The best shape of cluster for the attractive Hubbard model on a chain with triangles and four sites per cell at n = 3/2

Spin-½ electrons move on an infinite one-dimensional lattice with sites A, B, C and D in each cell. Each cell's bonds, with the far end's cell offset in brackets, are of three types:
  α: A–B, A–C, B–D, C–D
  β: A–D
  γ: A–D(1)
Coordination numbers are 4 for A and D, and 2 for B and C.

  H = −Σ_bonds t T_ij + Σ_sites U d_i,

with T_ij = Σ_σ (c†_iσ c_jσ + h.c.), n_i = n_i↑ + n_i↓ and d_i = n_i↑ n_i↓. Here t = 1 and U = −8. There are n = 3/2 electrons per site, or 6 per cell, and e is the ground-state energy per site.

Which of these clusters of seven sites gives the highest lower bound on e? Sites are named by position, so B1 is site B of cell 1.
  (a) A0 B0 A1 D1 A2 D2 D3
  (b) A0 B0 D0 A1 D1 B2 D2
  (c) A0 B0 A1 B1 D1 A2 D2
  (d) A0 B0 A1 B1 D1 B2 D2
  (e) A0 B0 C0 A1 B1 D1 D2
  (f) A0 D0 A1 B1 C1 D1 D2
  (g) A0 B0 A1 B1 C1 D1 D2
  (h) A0 B0 C0 D0 B1 C1 D1
  (i) A0 B0 C0 D0 A1 B1 D1

Bounds are rounded outwards (lower ones down, upper ones up), and a tiny safety margin can shift even round values. Gaps come from the printed numbers.

Averaging a ground state over the lattice's symmetries keeps its energy and gives equivalent terms equal means. The equivalent sites are A ~ D and B ~ C. So if a cluster operator h has the same total coefficient, for each type of term, as one cell of H − μ Σ n_i, then 4e − 6μ = ⟨h⟩, which is at least the lowest level λ of h over all sectors of particle number and Sᶻ. Each bound has its own best μ, and a cluster's means refer to a mixture of the lowest states of h with the right density. A cell has four α bonds, one β bond and one γ bond, so with the sites numbered as listed, equal weights are:
cluster | bonds | shape | weight of a bond (α, β, γ) | of a site (A, B)
(a) | α 12, β 34 56, γ 14 36 57 | path | 4, 1/2, 1/3 | 1/3, 2
(b) | α 12 23 67, β 13 45, γ 15 47 | triangle, four dangling sites | 4/3, 1/2, 1/2 | 2/5, 1
(c) | α 12 34 45, β 35 67, γ 15 37 | triangle, four dangling sites | 4/3, 1/2, 1/2 | 2/5, 1
(d) | α 12 34 45 67, β 35, γ 15 37 | triangle, four dangling sites | 1, 1, 1/2 | 1/2, 2/3
(e) | α 12 13 45 56, β 46, γ 16 47 | triangle, four dangling sites | 1, 1, 1/2 | 1/2, 2/3
(f) | α 34 35 46 56, β 12 36, γ 16 37 | two triangles, three dangling sites | 1, 1/2, 1/2 | 2/5, 1
(g) | α 12 34 35 46 56, β 36, γ 16 37 | two triangles, three dangling sites | 4/5, 1, 1/2 | 1/2, 2/3
(h) | α 12 13 24 34 57 67, β 14, γ 17 | two triangles, three dangling sites | 2/3, 1, 1 | 2/3, 1/2
(i) | α 12 13 24 34 56 67, β 14 57, γ 17 | three triangles | 2/3, 1/2, 1 | 1/2, 2/3

Upper bounds come from trial states. Uncorrelated sites, filled at random so as to minimize just the on-site terms, have energy −6. A BCS state (on-site pair amplitudes up to 0.45) gives e ≤ −6.2590. Matrix-product states of bond dimension 16 and 40 give e ≤ −6.2967 and −6.2972. A gap is the distance from a lower bound to −6.2972, relative to the energy −6 + 6.2972 = 0.2972 gained over the uncorrelated sites.

Each bound is at its best μ. N lists the particle numbers in one optimal mixture, with uncertified probabilities.
cluster | equal weights | optimized weights | gap | N | seconds
(a) | −7.1505 | −6.6790 | 128% | 8 (0.13), 9 (0.09), 10 (0.78) | 2
(b) | −6.5501 | −6.3686 | 24% | 8 (0.11), 10 (0.87), 11 (0.01), 12 (0.01) | 8
(c) | −6.5724 | −6.3510 | 18% | 8 (0.09), 9 (0.05), 10 (0.86) | 4
(d) | −6.4831 | −6.3509 | 18% | 10 (0.87), 12 (0.13) | 2
(e) | −6.5387 | −6.3499 | 18% | 10 (0.87), 11 (0.01), 12 (0.12) | 2
(f) | −6.5294 | −6.3095 | 4.1% | 8 (0.23), 9 (0.06), 10 (0.71) | 2
(g) | −6.4764 | −6.3097 | 4.2% | 10 (0.92), 11 (0.01), 12 (0.07) | 2
(h) | −6.4036 | −6.3271 | 10% | 10 (0.585), 12 (0.415) | 2
(i) | −6.4277 | −6.3204 | 7.8% | 10 (0.894), 11 (0.031), 12 (0.075) | 2

Cluster (f) is best after optimization, while with equal weights (h) is best. More bonds do not settle it: (i) has 9, against 8 in (f). Reweighting helps (a) most, by 0.4715.

The weights of (a), at μ = −2.77, round to
  h = −4 T_12 − 0.77 T_34 − 0.23 T_56 − 0.65 T_14 − 0.31 T_36 − 0.04 T_57 − 7.72 d_1 − 3.03 d_3 − 3.3 d_4 − 0.47 d_5 − 1.48 d_6 − 16 d_2 + 2.16 n_1 + 1.26 n_3 + 1.34 n_4 + 0.16 n_5 + 0.62 n_6 + 5.54 n_2.
With 0, 1, 2, … electrons the lowest levels are about 0.00, −0.67, −8.33, −8.35, −9.61, −9.62, −10.02, −10.03, −10.094, −10.093, −10.097, −10.075, −10.069, −9.85, −9.84. The proved minimum gives e ≥ [−10.0974 − 2.77 × 6]/4 ≥ −6.6794. A separate certificate, not shown, has less rounded coefficients, and its own minimum over all particle numbers gives −6.6790.

For (f), at μ = −3.47, h is the sum over rows of the coefficient times the average of the operators.
operators | equal share | mean at equal shares (uncertified) | optimized coefficient, rounded
T_ij on α bonds, total −4:
  T_34, T_35 | 1/2 | 0.71 | −2
  T_46, T_56 | 1/2 | 0.70 | −2
T_ij on β bonds, total −1:
  T_12 | 1/2 | 0.06 | −0.01
  T_36 | 1/2 | 0.47 | −0.99
T_ij on γ bonds, total −1:
  T_16 | 1/2 | 0.62 | −0.51
  T_37 | 1/2 | 0.58 | −0.49
d_i on A and D, total −16:
  d_1 | 1/5 | 0.92 | −0.03
  d_2 | 1/5 | 0.98 | 0
  d_3 | 1/5 | 0.12 | −7.98
  d_6 | 1/5 | 0.12 | −8.08
  d_7 | 1/5 | 0.94 | 0.09
n_i on A and D, total 6.94:
  n_1 | 1/5 | 1.88 | −0.07
  n_2 | 1/5 | 1.96 | 0
  n_3 | 1/5 | 0.40 | 3.55
  n_6 | 1/5 | 0.42 | 3.59
  n_7 | 1/5 | 1.92 | −0.13
The terms that leave no choice add −16(d_4 + d_5)/2 + 6.94(n_4 + n_5)/2.
The levels are about 0.00, −0.25, −2.57, −2.76, −3.67, −3.84, −4.14, −4.25, −4.417, −4.418, −4.419, −4.411, −4.410, −4.26, −4.24. The proved minimum gives e ≥ [−4.4191 − 3.47 × 6]/4 ≥ −6.3098. A separate certificate with less rounded coefficients gives −6.3095. Equal weights let ⟨n_2⟩ exceed ⟨n_3⟩ by 1.56, and the optimum brings both to about 1.16. Site 2 ends up nearly unused.

The gap 0.0123 of (f) splits among the terms of H by the difference of their uncertified means:
term | coefficient per site | mean in the bound | in the best trial state | part of the gap
T_ij on α bonds | −1 | 0.28413 | 0.29077 | −0.0066
T_ij on β bonds | −0.25 | 0.36331 | 0.28257 | 0.0202
T_ij on γ bonds | −0.25 | 0.77175 | 0.73683 | 0.0087
d_i on A and D | −4 | 0.53363 | 0.53607 | −0.0098
d_i on B and C | −4 | 0.90177 | 0.90185 | −0.0003
These approximate parts add up to 0.0122.

Two shapes can share H, each adding its own λ. Pairing (f) with (a), (b), (c), (d), (e), (g), (h) or (i) gains nothing at this precision.

Result: −6.3095 ≤ e ≤ −6.2972, a gap of 4.1%. The lower bound comes from the separate certificate for cluster (f). The best mean-field energy found, −6.2590, is too high by 0.0382 to 0.0505.

With U set to zero, the optimized bounds become (a) −1.5097, (b) −1.0001, (c) −1.0001, (d) −1.0001, (e) −1.0001, (f) −1.0001, (g) −1.0001, (h) −1.0001 and (i) −1.0001, so now (b), (c), (d), (e), (f), (g), (h) and (i) tie for best.